Effective mass along ∇x from the ground state's density, in a base-centred monoclinic lattice with space group C2/c

In the infinite continuum, H = −∇² + (∇²√ρ)/√ρ has ground state √ρ, where

ρ = 1 + 0.7 C₁ − 0.5 C₂
C₁ = cos x cos y
C₂ = sin(x − z) sin y

The coordinates are the phases of the reciprocal basis vectors, in which ∇² = ∂x² + 0.5∂x∂z + 1.25∂y² + 1.5∂z². For small k along ∇x the lowest band is φ|k|². Bound φ = m/m*, which is also a mean-field condensate's superfluid fraction at this density.

Bounds are rounded outwards (lower ones down, upper ones up). Percentages come from the printed numbers.

For periodic u, the state √ρ exp(iκ(x + u)) has energy κ²J, where J = ⟨ρ|∇(x + u)|²⟩ is a mean over the cell. The best u is exact to order κ², so φ = min J. Subdividing the cell proves 0.13 ≤ ρ ≤ 1.87, so φ ≥ 0.13. By Cauchy–Schwarz, any conserved current also gives a lower bound. A uniform one gives φ ≥ 1/⟨1/ρ⟩ ≥ 0.76. At fixed x, ρ averages to 1, so no u(x) improves on φ ≤ 1.

Any u has a residual r = ∇·ρ∇(x + u), and correcting it would lower J by exactly ⟨r (−∇·ρ∇)⁻¹ r⟩. Replacing ρ there by its extremes puts the minimum between J − R/0.13 and J − R/1.87, where R = ⟨r (−∇²)⁻¹ r⟩. These eight waves are needed, with −∇²f = tf:

wave | t | mean square
f₁ = sin x cos y | 2.25 | 1/4
f₂ = cos(x − z) sin y | 3.25 | 1/4
f₃ = sin 2x | 4 | 1/2
f₄ = sin 2y cos z | 6.5 | 1/4
f₅ = sin(2x − 2z) | 8 | 1/2
f₆ = sin 2x cos 2y | 9 | 1/4
f₇ = cos(2x − z) sin 2y | 9.5 | 1/4
f₈ = sin(2x − 2z) cos 2y | 13 | 1/4

∇x·∇C₁ = −f₁ and ∇x·∇C₂ = 0.75 f₂. So u = 0 has r = −0.7 f₁ − 0.375 f₂ and R = 0.7²×(1/4)/2.25 + 0.375²×(1/4)/3.25 ≈ 0.065262, giving 0.497 ≤ φ ≤ 0.966, which gains nothing from below. Next vary u in f₁ and f₂.

−∇·(C₁∇f₁) = (1/2) f₃ + (9/8) f₆
−∇·(C₂∇f₁) = (11/16) f₄ − (17/16) f₇
−∇·(C₁∇f₂) = (15/16) f₄ + (21/16) f₇
−∇·(C₂∇f₂) = f₅ − (13/8) f₈

With coefficients c₁ and c₂, J = 1 + 0.35 c₁ + 0.1875 c₂ + 0.5625 c₁² + 0.8125 c₂². Near its minimum, u = −0.31 f₁ − 0.12 f₂ has J ≈ 0.9348 and
r = −0.0025 f₁ + 0.015 f₂ + 0.1085 f₃ − 0.0278125 f₄ − 0.06 f₅ + 0.244125 f₆ + 0.2749375 f₇ + 0.0975 f₈.
Then R ≈ 0.00557 (its largest parts being 36% from f₇, 30% from f₆ and 26% from f₃), so 0.891 ≤ φ ≤ 0.932. The best u has the symmetry of ∇x·∇ρ, and all such waves up to a cutoff give:

symmetrized waves in u | J ≤ | φ ≥ | φ ≤ | width/(1 − φ) | time
2 with t ≤ 3.25 | 0.935 | 0.892 | 0.932 | 55% | 2 ms
5 with t ≤ 6 | 0.934 | 0.900 | 0.931 | 43% | 0.7 ms
11 with t ≤ 9.5 | 0.9290 | 0.9212 | 0.9284 | 9.9% | 0.9 ms
25 with t ≤ 17 | 0.9282 | 0.9248 | 0.9280 | 4.4% | 9 ms
56 with t ≤ 27.25 | 0.92765 | 0.92712 | 0.92761 | 0.68% | 1 ms
124 with t ≤ 47.25 | 0.927551 | 0.927483 | 0.927546 | 0.087% | 13 ms
273 with t ≤ 79.25 | 0.9275375 | 0.9275294 | 0.9275370 | 0.010% | 15 ms
585 with t ≤ 130.25 | 0.92753579 | 0.92753551 | 0.92753578 | 0.00037% | 50 ms

So 1.07812552 ≤ m*/m ≤ 1.07812584. Second order in ρ − 1 gives 1 − 0.065262, which is provably too high, by about 9.9% of 1 − φ. Along ∇y, φ lies in [0.8960, 0.8961], so that direction is heavier. Along ∇z, φ lies in [0.9754, 0.9755], so that direction is lighter.

Changing the modulation gives:

ρ | second order | certified φ
1 + 0.35 C₁ − 0.25 C₂ | 0.9837 | [0.9833, 0.9834]
1 − 0.5 C₂ | 0.9892 | [0.9887, 0.9888]
1 + 0.7 C₁ | 0.9456 | [0.9417, 0.9418]